Casimir bounds for V₁₂ as a polyhedron of 16 triangles and 2 quadrilaterals

All 12 sites are V⁴⁺ (s = 1/2). H = Σ J Sᵢ·Sⱼ over 28 bonds (model values, cm⁻¹):
J = 120 on the path 1–2–…–12, 1–3, 1–10, 2–4, 2–10, 2–11, 3–9, 3–10, 4–7, 5–7, 5–8, 5–11, 6–8, 7–9, 8–11, 8–12, 9–12, 10–12
Bound E₀, the lowest of its 4096 energies, by splitting H into solvable pieces.

Bounds are rounded outwards (lower ones down, upper ones up). Gaps, the slack and its shares come from the printed numbers.

If H is a sum of pieces, E₀ is at least the sum of their lowest eigenvalues. S(A) sums the spins on the sites A, so S(A)² = Σ s(s+1) + 2Σ Sᵢ·Sⱼ. Two such spins of sizes a and b, coupled to c (written a ⊗ b → c), have S(A)·S(B) = [c(c+1) − a(a+1) − b(b+1)]/2. Images are under the 4 symmetries generated by (2 3)(5 7)(9 11) and (1 6)(2 5)(3 7)(8 10).

Minimizing each bond, E₀ ≥ −28×120×(1/2)×(1/2 + 1) = −2520. That would need S₈·S(5,6,7,9,11,12) = −6×0.75 = −4.5, below its minimum −2.

A star is a site with some of its neighbours. A linear program shares the couplings among stars:
  60 S₈·S(5,6,7,9,11,12) ≥ −60×(1/2)×(3 + 1) = −120; likewise S₁₀·S(1,2,3,9,11,12)
  60 S₂·S(1,3,4,10,11) ≥ −60×(1/2)×(5/2 + 1) = −105; likewise S₃·S(1,2,4,9,10), S₅·S(4,6,7,8,11) and S₇·S(4,5,6,8,9)
  60 S₉·S(3,7,8,10,12) ≥ −60×(1/2)×(5/2 + 1) = −105; likewise S₁₁·S(2,5,8,10,12)
  60 S₄·S(2,3,5,7) ≥ −60×(1/2)×(2 + 1) = −90
  60 S₁₂·S(8,9,10,11) ≥ −60×(1/2)×(2 + 1) = −90
  60 S₁·S(2,3,10) ≥ −60×(1/2)×(3/2 + 1) = −75; likewise S₆·S(5,7,8)
Pairs in several pieces get their full J: 2×60 = 120 on 1–2, 1–10, 2–3, 2–4, 2–10, 2–11, 8–9, 8–12, 9–12 (and pairs equivalent by symmetry). So E₀ ≥ −2×120 − 4×105 − 2×105 − 90 − 90 − 2×75 = −1200. No weights do better: ⟨Sᵢ·Sⱼ⟩ = −0.5 on 1–2, 8–12; −0.25 on 1–10, 2–3, 2–10, 9–12; −0.375 on 2–4, 2–11, 8–9 (and images) obeys all such inequalities at this energy. But it makes S(1,2,3)² = 2.25 + 2×(−2×0.5 − 0.25) = −0.25, below its minimum 0.75.

Adding triangles and tetrahedra:
  60 S₄·S(2,3,5,7) ≥ −60×(1/2)×(2 + 1) = −90
  30 S(1,2,3)² ≥ 30×(1/2)×(3/2) = 22.5; likewise S(5,6,7)²
  30 S(1,2,10)² ≥ 30×(1/2)×(3/2) = 22.5; likewise S(1,3,10)², S(5,6,8)² and S(6,7,8)²
  30 S(2,3,4)² ≥ 30×(1/2)×(3/2) = 22.5; likewise S(4,5,7)²
  30 S(2,10,11)² ≥ 30×(1/2)×(3/2) = 22.5; likewise S(3,9,10)², S(5,8,11)² and S(7,8,9)²
  30 S(8,9,12)² ≥ 30×(1/2)×(3/2) = 22.5; likewise S(8,11,12)², S(9,10,12)² and S(10,11,12)²
  60 S₉·S(3,7) ≥ −60×(1/2)×(1 + 1) = −60; likewise S₁₁·S(2,5)
Pairs in several pieces get their full J: 2×60 = 120 on 1–2, 1–10, 2–3, 2–4, 2–10, 2–11, 8–9, 8–12, 9–12 (and pairs equivalent by symmetry). Subtract the squares' s(s+1) terms, 1440×0.75 = 1080. So E₀ ≥ −90 + 2×22.5 + 4×22.5 + 2×22.5 + 4×22.5 + 4×22.5 − 2×60 − 1080 = −930. Bicliques such as S(2,3)·S(1,4,10) gain nothing.

Any state's mean energy bounds E₀ from above. A collinear state with 2, 3, 5, 7, 8, 10 down frustrates 2–3, 2–10, 3–10, 5–7, 5–8, 7–8, 9–12, 11–12 and gives −20×30 + 8×30 = −360. In a coupled state Sᵢ acts as gᵢS(A) (projection theorem), with g = 1 at first. Joining A to B adds the energy K times the product S(A)·S(B), where K = Σ J gᵢgⱼ over the bonds between them:
  Align S(2,5) to 1: g = 1/2.
  Align S(4,6,9) to 3/2: g = 1/3.
  Align S(8,10) to 1: g = 1/2.
  S(8,10) with S₁₂, 1 ⊗ 1/2 → 1/2: product (0.75 − 2 − 0.75)/2 = −1, K = 2×120×(1/2) = 120, energy −120; g scales by (2 − 1)/0.75 = 4/3 and −1/3.
  S(4,6,9) with S₇, 3/2 ⊗ 1/2 → 1: product (2 − 3.75 − 0.75)/2 = −1.25, K = 3×120×(1/3) = 120, energy −150; g scales by (3.75 − 1.25)/2 = 5/4 and −1/4.
  S₁ with S(4,6,7,9), 1/2 ⊗ 1 → 3/2: product (3.75 − 0.75 − 2)/2 = 0.5, K = 0, energy 0; g scales by (0.75 + 0.5)/3.75 = 1/3 and 2/3.
  S(1,4,6,7,9) with S₃, 3/2 ⊗ 1/2 → 1: product (2 − 3.75 − 0.75)/2 = −1.25, K = 120×(1/3) + 2×120×(5/18) = 320/3, energy −400/3; g scales by (3.75 − 1.25)/2 = 5/4 and −1/4.
  S(1,3,4,6,7,9) with S₁₁, 1 ⊗ 1/2 → 3/2: product (3.75 − 2 − 0.75)/2 = 0.5, K = 0, energy 0; g scales by (2 + 0.5)/3.75 = 2/3 and 1/3.
  S(1,3,4,6,7,9,11) with S(2,5), 3/2 ⊗ 1 → 1/2: product (0.75 − 3.75 − 2)/2 = −2.5, K = 120×(5/18)×(1/2) + 120×(−1/6)×(1/2) + 3×120×(25/108)×(1/2) + 120×(−5/36)×(1/2) + 2×120×(1/3)×(1/2) = 80, energy −200; g scales by (3.75 − 2.5)/0.75 = 5/3 and −2/3.
  S(1…7,9,11) with S(8,10,12), 1/2 ⊗ 1/2 → 0: product (0 − 0.75 − 0.75)/2 = −0.75, K = 7030/81, energy −3515/54.
So E₀ ≤ −120 − 150 − 400/3 − 200 − 3515/54 = −36095/54, with S = 0.

method | certified E₀ | relative gap to −738.36
28 bonds | ≥ −2520.00 | 241%
+ 300 stars | ≥ −1200.00 | 63%
+ 20 triangles and tetrahedra | ≥ −930.00 | 26%
+ 37 bicliques | ≥ −930.00 | 26%
+ mixtures of S(A)², S(B)², S(A)·S(B) on pairs, ≤ 6 connected sites, stars or bicliques (0.3 s) | ≥ −818.77 | 11%
SDP, ⟨O†O⟩ ≥ 0 for O linear in the spins (25 moments, <0.1 s) | ≥ −1257.54 | 70%
SDP, O quadratic (441 moments, 0.3 s) | ≥ −757.66 | 2.6%
collinear | ≤ −360.00 | 51%
coupled | ≤ −668.42 | 9.5%
diagonalization (blocks ≤ 297, <0.1 s) | −738.37 to −738.36 | 0

Uncertified ⟨Sᵢ·Sⱼ⟩, averaged over images, in the ground state (coupled state in brackets): −0.411 (−0.367) on 1–2, −0.162 (−0.212) on 1–10, 0.178 (0.191) on 2–3, −0.339 (−0.336) on 2–4, −0.005 (0.147) on 2–10, −0.372 (−0.399) on 2–11, −0.171 (−0.235) on 8–9, −0.399 (−0.500) on 8–12, −0.096 (0.118) on 9–12. The last split's slack, −738.36 + 930 = 191.64, divides among its pieces by how far their means in that state (from unrounded correlations) exceed their minima:
piece | mean | minimum | share with images
30 S(2,10,11)² | 34.6 | 22.5 | 25%
30 S(1,2,10)² | 32.8 | 22.5 | 21%
60 S₉·S(3,7) | −44.6 | −60 | 16%
30 S(2,3,4)² | 37.6 | 22.5 | 16%
30 S(8,9,12)² | 27.5 | 22.5 | 10%
30 S(1,2,3)² | 28.8 | 22.5 | 7%
60 S₄·S(2,3,5,7) | −81.3 | −90 | 5%

Diagonalization finds S = 0 for the ground state. It puts other total spins, led by 1, above −672.29, so at least 66.07 cm⁻¹ higher.